Weighted clusters for the spin-1/2 ring-exchange model on a planar tiling (3¹²; 3².4.3².4; 3².4²; 4³), J = (1, 1, 0.8, 0.3), K = 0.05

Spins 1/2 sit on an infinite planar tiling with the polygons (3¹²; 3².4.3².4; 3².4²; 4³) around its vertices. Its 2D cell has twelve sites (A, B1 to B3, C1 to C6, D1, D2), and B1(−1,1) is B1 shifted by (−1,1) cells. Each cell's 30 bonds form four symmetry classes:
class 1, J₁ = 1: A–B1, A–B1(−1,1), A–B2, A–B2(0,1), A–B3, A–B3(−1,0) (making a connected net)
class 2, J₂ = 1: B1–C1, B1–C2, B1–C5, B1–C6(0,−1), B2–C2, B2–C3(0,−1), B2–C4(−1,0), B2–C5(−1,0), B3–C1, B3–C3, B3–C4, B3–C6 (making a connected net)
class 3, J₃ = 0.8: C1–D1, C2–D2(0,−1), C3–D2, C4–D1, C5–D1, C6–D2 (making three-arm stars)
class 4, J₄ = 0.3: A–C1, A–C2, A–C3, A–C4(−1,0), A–C5(−1,1), A–C6(−1,0) (making six-arm stars)
H = Σ J Sᵢ·Sⱼ + K Σ R counts each bond once, with K = 0.05 and ħ = 1. Each cell has a term R on the rings B1–C1–D1–C5, B1–C2–D2(0,−1)–C6(0,−1), B2–C2–D2(0,−1)–C3(0,−1), B2–C4(−1,0)–D1(−1,0)–C5(−1,0), B3–C1–D1–C4 and B3–C3–D2–C6. It is the cyclic permutation of the four spins plus its inverse. Bound the ground-state energy per site, e.

Bounds are rounded outwards (lower ones down, upper ones up). Unless stated otherwise, gaps and percentages come from the printed numbers.

Let c₁, c₂, c₃, c₄ be the means of ⟨S·S⟩ over each class and r that of ⟨R⟩ over the rings. Then e = 0.5 c₁ + c₂ + 0.4 c₃ + 0.15 c₄ + 0.025 r. One bond has S·S = −3/4, 1/4 at total spin 0, 1, with levels −0.75, 0.25 in classes 1 and 2; −0.6, 0.2 in class 3; −0.225, 0.075 in class 4. R lies between −2 and 2. Term by term, e ≥ −(3/2) × 0.75 − (1/2) × 0.6 − (1/2) × 0.225 − (1/2) × 0.1 = −1.5875.

Any state bounds e from above. These repeat a unit along the given cell vectors, perhaps with commuting or disjoint gates on top, so that interval arithmetic can evaluate them on the infinite lattice.
optimized unit | repeated by | e ≤
twelve unentangled spins | (1,0) (0,1) | −0.4375 + 10⁻⁶
one 12-site cluster | (1,0) (0,1) | −0.5404
one 12-site cluster joined by two 4-site gates | (1,0) (0,1) | −0.5664

For Anderson's cluster bound, spread one cell's total couplings, 6 for c₁, 12 for c₂, 4.8 for c₃, 1.8 for c₄ and 0.3 for r, over the matching terms in a cluster, to make an operator W. Averaged over its symmetry copies, ⟨W⟩ = 12e in the ground state, so e ≥ λ/12 for its lowest eigenvalue λ. The weights can be tuned, and other terms added with weights that cancel over equivalent places, since neither changes that average. These are five of 45 clusters tried with tuned weights, each the best trade-off of bound and simplicity in its size range, except V, picked as a weaker contrast:
I, a class-2 bond with five of its seven neighbours: B1, C1, A, C2, D1, C5, A(1,−1)
II, a square with five of its seven neighbours: B1, C1, D1, C5, C4, A, A(1,−1), C2, C6(0,−1)
III, B1 with its six neighbours and four further sites: B1, A, A(1,−1), C1, C2, C5, C6(0,−1), D1, D2(0,−1), C4, C3(0,−1)
IV, C1 with its four neighbours and eight further sites: C1, D1, A, B1, B3, C2, C3, C4, C5, A(1,0), A(1,−1), C6, C6(0,−1)
V, D1 with its three neighbours and nine further sites: D1, C1, C4, C5, B1, B3, B2(1,0), A, A(1,0), A(1,−1), C3(1,0), C6(−1,0), C2(1,−1)

The table has certified lower bounds on e, with the number of free weights in brackets. The gap is from a row's best bound to the best trial state's energy, relative to 0.5727, that state's depth below the infinite-temperature energy 0.00625.
cluster | sites | bonds by class | equal weights | tuned weights | added pair terms | added four-site terms | gap | seconds
I | 7 | 2+3+2+3 | −0.6540 | −0.6484 (6) | −0.6473 (9) | −0.6470 (38) | 14% | 0.2
II | 9 | 2+4+3+4 | −0.6147 | −0.6074 (3) | −0.6040 (7) | −0.6029 (37) | 6.4% | 0.4
III | 11 | 2+4+6+4 | −0.6103 | −0.6059 (1) | −0.6011 (3) | −0.6003 (9) | 5.9% | 0.5
IV | 13 | 4+8+3+7 | −0.6077 | −0.6018 (8) | −0.5970 (21) | not run | 5.3% | 2
V | 13 | 6+6+3+6 | −0.7012 | −0.6548 (1) | none free | none free | 15% | 1
On IV, tuned weights close 14% of the gap from −0.6077 and added pair terms 12%. The 11 sites of III beat the 13 of V by 0.0545.

Number the sites of IV from 1 to 13. Each row's terms share its weight evenly.
for | terms | equal weight | mean in a ground state of that W | tuned weight
c₁ | 3–4, 3–5 | 3 | −0.328 | 3.1
c₁ | 4–11, 5–10 | 3 | −0.349 | 2.9
c₂ | 1–4, 1–5 | 3 | −0.284 | 3.8
c₂ | 4–6, 5–7 | 3 | −0.350 | 2.5
c₂ | 4–9, 5–8 | 3 | −0.283 | 3.1
c₂ | 4–13, 5–12 | 3 | −0.350 | 2.6
c₃ | 1–2 | 1.6 | −0.349 | 1.8
c₃ | 2–8, 2–9 | 3.2 | −0.428 | 3
c₄ | 1–3 | 9/35 | 0.235 | 0.5
c₄ | 3–6, 3–7 | 18/35 | 0.239 | 1
c₄ | 8–10, 9–11 | 18/35 | 0.218 | −1.2
c₄ | 10–12, 11–13 | 18/35 | 0.250 | 1.5
r | 4–1–2–9, 5–1–2–8 | 0.3 | 0.153 | 0.3
Equal weights let c₂ be −0.350 on 4–13 but −0.283 on the equivalent 4–9. Tuning gives these two terms the weights 1.3 and 1.6, and both means become −0.311 in a mixture of the tuned W's lowest states. For total Sᶻ = 3/2, 5/2, 7/2, 9/2, 11/2, W's lowest levels are −7.2212, −7.2212, −7.2212, −4.7759, 0.2167, and no other sector goes below the least of them. With these rounded weights, interval Cholesky factorization proves W ≥ −7.2213, so e ≥ −0.6018.

That optimum still tells apart operators that the lattice makes equivalent. Added terms equalize the sets (a), (b) and (c) in turn, each the best of up to four tried, using six of the 13 further free weights.
set | added terms | mean just before its turn | weight
(a) | S·S on 1–10, 1–11 | 0.222 | −1.3
(a) | S·S on 3–8, 3–9 | 0.226 | 0
(a) | S·S on 3–12, 3–13 | 0.230 | 1.18
(a) | S·S on 6–11, 7–10 | 0.246 | 1.4
(a) | S·S on 8–11, 9–10 | 0.218 | −1.28
(b) | S·S on 1–12, 1–13 | 0.211 | −0.92
(b) | S·S on 6–9, 7–8 | 0.224 | 0.92
(c) | S·S on 1–6, 1–7 | 0.207 | −0.76
(c) | S·S on 8–12, 9–13 | 0.226 | 0.76
The 13 earlier weights are now 3.09, 2.91, 4.02, 2.41, 3.14, 2.43, 2.32, 2.48, 0.78, −0.74, 1.36, 0.4, 0.3. With this rounding, W ≥ −7.1743, so e ≥ −0.5979, a gain of 0.0039. With unrounded weights, the three steps bring 67%, 16% and 17% of the gain. The table's −0.5970 comes from a separate certificate, with all 21 free weights tuned to seven decimals.

The best lower bound is the table's entry for IV with added pair terms, whose certificate isn't printed. So −0.5970 ≤ e ≤ −0.5664, which is 0.1289 to 0.1595 below the unentangled state's −0.4375.
uncertified mean | optimum of cluster IV | best trial state | difference × coefficient in e
c₁ | −0.3474 | −0.2623 | 0.0426
c₂ | −0.3054 | −0.3201 | −0.0147
c₃ | −0.3947 | −0.3859 | 0.0035
c₄ | 0.2311 | 0.2068 | −0.0036
r | 0.2140 | 0.3236 | 0.0027
The last column adds up to 0.0305, which differs from cluster IV's gap of 0.0306 owing to rounding.

Retuning cluster IV, without added terms, at other values of K gives these bounds, beside some of its uncertified means:
K | e ≥ | r
−0.55 | −0.8545 | 1.14
−0.35 | −0.7467 | 1.01
−0.15 | −0.6563 | 0.77
0.25 | −0.6241 | −0.70
0.45 | −0.7330 | −1.42
0.85 | −1.0711 | −1.83
Used as a trial state at another K, the original ground state has energy e + (0.5 r)(K − 0.05), which can't be below that row's bound. Since e ≤ −0.5664, K = 0.25 gives r ≥ (−0.6241 + 0.5664)/0.1 ≥ −0.577 and K = −0.15 gives r ≤ (−0.6563 + 0.5664)/(−0.1) ≤ 0.899.